Consistent marginals for the plaquette Ising ladder in a transverse field

Each cell n ∈ ℤ has two spins ½, with Pauli matrices (Xₙ, Yₙ, Zₙ) and (X′ₙ, Y′ₙ, Z′ₙ), and

H = Σₙ [−XₙX′ₙXₙ₊₁X′ₙ₊₁ − 0.5 (XₙXₙ₊₁ + X′ₙX′ₙ₊₁) − 2 (Zₙ + Z′ₙ)].

Bound the ground-state energy per cell, e, by requiring a cluster's density matrix to look translation invariant.

Gaps and percentages come from the printed, rounded numbers, unless stated otherwise.

On the consecutive sites 1, 1′, 2, 2′, 3 (written 1…3), sharing each term equally among its copies gives

K = −X₁X′₁X₂X′₂ − (1/4) (X₁X₂ + X₂X₃) − (1/2) X′₁X′₂ − (2/3) (Z₁ + Z₂ + Z₃) − Z′₁ − Z′₂,

whose translates add up to H. The sectors of K begin at −4.3118 for even parity of the number of steps down from all spins up and −3.502 for odd. So e ≥ −4.3118 (bounds are verified and rounded outwards). Averaged over translations, the true state has the same reduced density matrix (marginal) on sites 1, 1′, 2 and on 2, 2′, 3, and minimizing ⟨K⟩ under that condition raises the bound to −4.2151. To see what matters, each row below requires one more operator to have the same mean on all its copies in the cluster. Each was picked for its gain and simplicity, from up to 13 tried at that step.

operator | copies' means in the previous optimal density matrix | e ≥ | part of the full gain so far | lost if only this row is dropped (from unrounded values)
Zₙ | 0.90, 0.88, 0.98 | −4.2625 | 51% | 30%
Z′ₙZₙ₊₁ | 0.913, 0.854 | −4.2356 | 79% | 8%
ZₙZ′ₙ | 0.909, 0.886 | −4.2330 | 81% | 1%
ZₙZₙ₊₁ | 0.958, 0.909 | −4.2278 | 87% | 18%
ZₙZ′ₙZₙ₊₁ | 0.871, 0.911 | −4.2153 | 99.8% | 13%

The multipliers of these conditions add terms that cancel between translates. Rounded, they give the certificate

K′ = −X₁X′₁X₂X′₂ − 0.25 X₁X₂ − 0.25 X₂X₃ − 0.5 X′₁X′₂ − 0.8 Z₁ − 1.95 Z₂ + 0.75 Z₃ − Z′₁ − Z′₂ + 0.95 Z′₁Z₂ − 0.95 Z′₂Z₃ + 0.4 Z₁Z′₁ − 0.4 Z₂Z′₂ + 0.7 Z₁Z₂ − 0.7 Z₂Z₃ − 0.6 Z₁Z′₁Z₂ + 0.6 Z₂Z′₂Z₃.

The sectors of K′ begin at −4.21533 for even parity and −4.208 for odd. So e ≥ −4.2154. The last row's −4.2153 uses the multipliers before rounding, and the full −4.2151 uses all the conditions, in separate certificates.

Matrix-product states of bond dimension χ give e ≤ −4.031 (χ = 2), −4.1442 (χ = 4) and −4.1443 (χ = 8 to 32). The best product state found has −4.0000, so the correlation energy is about 0.1443. The table's three lower bounds impose no condition, equal means for the terms of H, and equal marginals. The gap from the third to −4.1443 is given relative to the correlation energy.

best cluster tried of each length | states | no condition | terms of H | marginals | gap | time
1…3 | 32 | −4.3118 | −4.261 | −4.2151 | 49% | 0.04 s
1…3′ | 64 | −4.230 | −4.174 | −4.173 | 20% | 0.06 s
1…4 | 128 | −4.236 | −4.167 | −4.1507 | 4.4% | 0.2 s
1…4′ | 256 | −4.202 | −4.1505 | −4.1502 | 4.1% | 1 s

Hence −4.1502 ≤ e ≤ −4.1443. The lower bound comes from the marginals on sites 1…4′, by a separate certificate that is not printed. On sites 1…4′, operators outside H close 5% of the gap left at −4.1505.

uncertified mean (a selection) | optimum on 5 spins | on 8 | trial state
XₙX′ₙXₙ₊₁X′ₙ₊₁ | 0.210 | 0.161 | 0.149
XₙXₙ₊₁ | 0.282 | 0.181 | 0.165
X′ₙX′ₙ₊₁ | 0.339 | 0.181 | 0.165
Zₙ | 0.925 | 0.952 | 0.958
Z′ₙ | 0.923 | 0.952 | 0.958
Z′ₙZₙ₊₁ | 0.890 | 0.926 | 0.935
ZₙZ′ₙ | 0.890 | 0.945 | 0.953
ZₙZₙ₊₁ | 0.925 | 0.950 | 0.957

The optimum has entropy under 0.01 bits on sites 1…3 but 0.45 on 1, 1′, 2, a drop that no translation-invariant state can have. On 1…4′ the drop is 0.29 bits.

With coefficient g on O = Zₙ + Z′ₙ, equal marginals within sites 1…4 and freshly optimized trial states with χ ≤ 16 give:

g | e ≥ | e ≤ | product state | gap | ⟨O⟩ at the optimum | in the trial state
−0.5 | −2.0941 | −2.0858 | −2.0841 | 488% | 0.407 | 0.354
−1 | −2.466 | −2.388 | −2.348 | 195% | 1.158 | 0.979
−2 | −4.1507 | −4.1443 | −4.0000 | 4.4% | 1.903 | 1.915
−3 | −6.0926 | −6.0912 | −6.0000 | 1.5% | 1.965 | 1.967
−4 | −8.06727 | −8.06679 | −8.00000 | 0.72% | 1.982 | 1.982